Delsarte–Yudin bounds for 31 particles on the sphere S² with the Yukawa repulsion exp(−6r)/r

N = 31 classical particles lie on the unit sphere in ℝ³, and r is the chord between two. The energy E sums exp(−6r)/r over all 465 pairs, and E₀ is its minimum.

Bounds are rounded outwards (lower ones down, upper ones up). Gaps come from the printed bounds.

Write exp(−6r)/r as f(t), with t = x·y = 1 − r²/2. The zonal polynomials of S² are P₁ = t, P₂ = (3t² − 1)/2, P₃ = (5t³ − 3t)/2, P₄ = (35t⁴ − 30t² + 3)/8, P₅ = (63t⁵ − 70t³ + 15t)/8, P₆ = (231t⁶ − 315t⁴ + 105t² − 5)/16, … By the addition theorem, each structure factor S_k = 1 + (2/31) Σ_pairs P_k(t) is a sum of squares. For h = Σ c_k P_k,
E = 480.5 c₀ − 15.5 h(1) + Σ_pairs (f − h) + 15.5 Σ_(k≥1) c_k S_k,
so E₀ ≥ 480.5 c₀ − 15.5 h(1) if h ≤ f and c₁, c₂, … ≥ 0.

Where should h touch f? The uniform moments are ⟨t^j⟩ = 0, 1/3, 0, 1/5, 0, 1/7, 0, 1/9, 0, … If S₁ to S_m vanished, a particle's 30 partners would have Σ t^j = 31⟨t^j⟩ − 1 = −1, 28/3, −1, 26/5, −1, 24/7, −1, 22/9, −1, … up to j = m. Rule m, the Gauss or Radau quadrature for these sums, puts w partners at each root t of a polynomial. As f's derivatives are nonnegative, its Hermite interpolant there is an h ≤ f. Each has c_k ≥ 0, and proves E₀ ≥ 15.5 Σ w f. The last column is the rule's own 1 + Σ w P_(m+1)(t), which no real configuration can make negative. All entries are calculated from the unrounded t and w.
m | polynomial | t (w) | f(t) | lower bound | S_(m+1)
1 | 30t + 1 | −1/30 (30) | 0.0001248 | 0.05 | −14
2 | (t + 1)(87t − 25) | −1 (7.47), 0.287 (22.53) | 3.072×10⁻⁶, 0.0006488 | 0.22 | −15
3 | 81t² + 6t − 25 | −0.594 (14.9), 0.520 (15.1) | 1.247×10⁻⁵, 0.002851 | 0.67 | −9.8
4 | (t + 1)(125t² − 38t − 25) | −1 (3.29), −0.320 (15.22), 0.624 (11.48) | 3.072×10⁻⁶, 3.587×10⁻⁵, 0.006360 | 1.14 | −9.9
5 | 110t³ + 15t² − 60t − 3 | −0.786 (8.17), −0.050 (13.14), 0.699 (8.69) | 6.289×10⁻⁶, 0.0001158, 0.01230 | 1.680 | −7.0
6 | (t + 1)(665t³ − 165t² − 285t + 33) | −1 (1.82), −0.602 (9.58), 0.112 (11.43), 0.738 (7.18) | 3.072×10⁻⁶, 1.212×10⁻⁵, 0.0002525, 0.01792 | 2.041 | −6.3
7 | 525t⁴ + 140t³ − 390t² − 60t + 33 | −0.873 (4.93), −0.395 (9.31), 0.239 (9.61), 0.762 (6.15) | 4.674×10⁻⁶, 2.659×10⁻⁵, 0.0004945, 0.02320 | 2.287 | −3.6
8 | (t + 1)(693t⁴ − 28t³ − 462t² + 12t + 33) | −1 (1.06), −0.759 (6), −0.272 (8.68), 0.299 (8.53), 0.772 (5.73) | 3.072×10⁻⁶, 6.907×10⁻⁶, 4.384×10⁻⁵, 0.0006953, 0.02566 | 2.3756 | −0.86
9 | 378t⁵ + 315t⁴ − 280t³ − 210t² + 30t + 15 | −0.958 (1.89), −0.712 (5.76), −0.244 (8.34), 0.308 (8.33), 0.773 (5.68) | 3.523×10⁻⁶, 8.162×10⁻⁶, 4.909×10⁻⁵, 0.0007317, 0.02594 | 2.3840 | 6.8
At m = 10, the rule has a root outside (−1, 1). Rule 9 has S₁₁ = 4.8, S₁₂ = −4.3, S₁₃ = 0.99, S₁₄ = 0.060, S₁₅ = 0.53.

For an explicit h of degree 5, round the nodes to −0.8, −0.8, 0, 0, 0.7, 0.7 (doubled where h is tangent). Calculated unrounded and shown to 5 decimals, f's divided differences are
order 0: 0.00001, 0.00001, 0.00015, 0.00015, 0.01237, 0.01237
order 1: 0.00002, 0.00018, 0.00069, 0.01747, 0.11647
order 2: 0.00019, 0.00065, 0.02397, 0.14143
order 3: 0.00057, 0.01555, 0.16781
order 4: 0.00999, 0.10151
order 5: 0.06102
h = 0.00001 + 0.00002(t + 0.8) + 0.00019(t + 0.8)² + 0.00057(t + 0.8)²t + 0.00999(t + 0.8)²t² + 0.06102(t + 0.8)²t²(t − 0.7)
= 0.00015 + 0.00069t − 0.01984t² − 0.01274t³ + 0.0649t⁴ + 0.06102t⁵
= 0.00651 + 0.0192 P₁ + 0.02386 P₂ + 0.02202 P₃ + 0.01483 P₄ + 0.00775 P₅.
Here f − h = (t + 0.8)²t²(t − 0.7)² f⁽⁶⁾(ξ)/720 ≥ 0, h(1) = 0.09417 and E₀ ≥ 1.66.

Rule 9 violates S₁₂ ≥ 0. Linear programs go further, with h ≤ f proved in interval arithmetic.
degree | k > 9 held at S_k ≈ 0 | nearest shells t (w) with w ≥ 0.01, uncertified | lower bound | next S_k ≤ −0.002 (k ≤ 28) | seconds
12 | 12 | −0.223 (7.7), 0.311 (8.23), 0.773 (5.67) | 2.3858 | S₁₃ = −3.6 | 0.1
13 | 12, 13 | −0.091 (3.38), 0.319 (7.88), 0.773 (5.64) | 2.3886 | S₁₄ = −2.4 | 0.2
14 | 12, 13, 14 | 0.078 (2.42), 0.333 (7.09), 0.774 (5.62) | 2.3911 | S₁₅ = −1.8 | 0.2
15 | 12, 13, 14, 15 | 0.199 (3.94), 0.361 (5.06), 0.774 (5.59) | 2.3932 | S₁₆ = −0.019 | 0.2
28 | 12, 13, 14, 15, 19, 23, 24 | 0.217 (4.44), 0.369 (4.47), 0.774 (5.59) | 2.3935 | – | 0.3

The best of 1000 numerical descents has, numerically, the point group C3v, 9 kinds of site and the Delaunay coordinations 5 (×12), 6 (×19), with t from −1 to 0.803. Its verified energy gives 2.3935 ≤ E₀ ≤ 2.4581. Relative to the upper bound, the gap is 98% at degree 1, 91% at 2, 73% at 3, 54% at 4, 32% at 5, 17% at 6, 7.0% at 7, 3.4% at 8, 3.0% at 9, 2.9% at 12, 2.8% at 13, 2.7% at 14, 2.6% at 15 and 2.6% at 28.

Of the remaining gap of 0.0646, Σ (f − h) supplies 42.4% (all shares are uncertified, and from unrounded values). Here the trial's pairs are assigned to the relaxed optimum's nearest shell in t, for the first 7 of 9:
r | partners, relaxed | partners, trial | share of gap
0.672 | 5.59 | 5.61 | 39.9%
1.123 | 4.47 | 4.65 | 1.4%
1.252 | 4.44 | 4.26 | 0.3%
1.518 | 0.32 | 1.55 | 0.1%
1.583 | 6.22 | 4.06 | under 0.1%
1.685 | 2.32 | 3.1 | under 0.1%
1.859 | 1.35 | 1.94 | 0.1%
The S_k supply 57.6%, with 12.7% from those that the next table leaves out. Forbidding P_k at degree 28 adds the last column to the relative gap. A 0 means zero within the solvers' tolerance.
k | c_k | relaxed S_k | trial S_k | share of gap | loss
1 | 0.0353 | 0 | 4.6×10⁻⁵ | under 0.1% | 97%
2 | 0.0475 | 0 | 0.00010 | 0.1% | 93%
6 | 0.0194 | 0 | 0.016 | 7.5% | 24%
7 | 0.0102 | 0 | 0.018 | 4.3% | 12%
8 | 0.00407 | 0 | 0.11 | 10.9% | 3.1%
9 | 0.000936 | 0 | 0.77 | 17.3% | 0.095%
10 | 0 | 8.2 | 6.5 | 0% | 0
11 | 0 | 0.52 | 0.62 | 0% | 0
12 | 0.000288 | 0 | 0.69 | 4.8% | 0.17%

No slack term can exceed the gap, so a ground state has every r ≥ 0.43 (by interval bounds on the last f − h; the trial's least is 0.627) and S₁ ≤ 0.0646/(15.5c₁) ≤ 0.12, or |Σx| ≤ 2.0.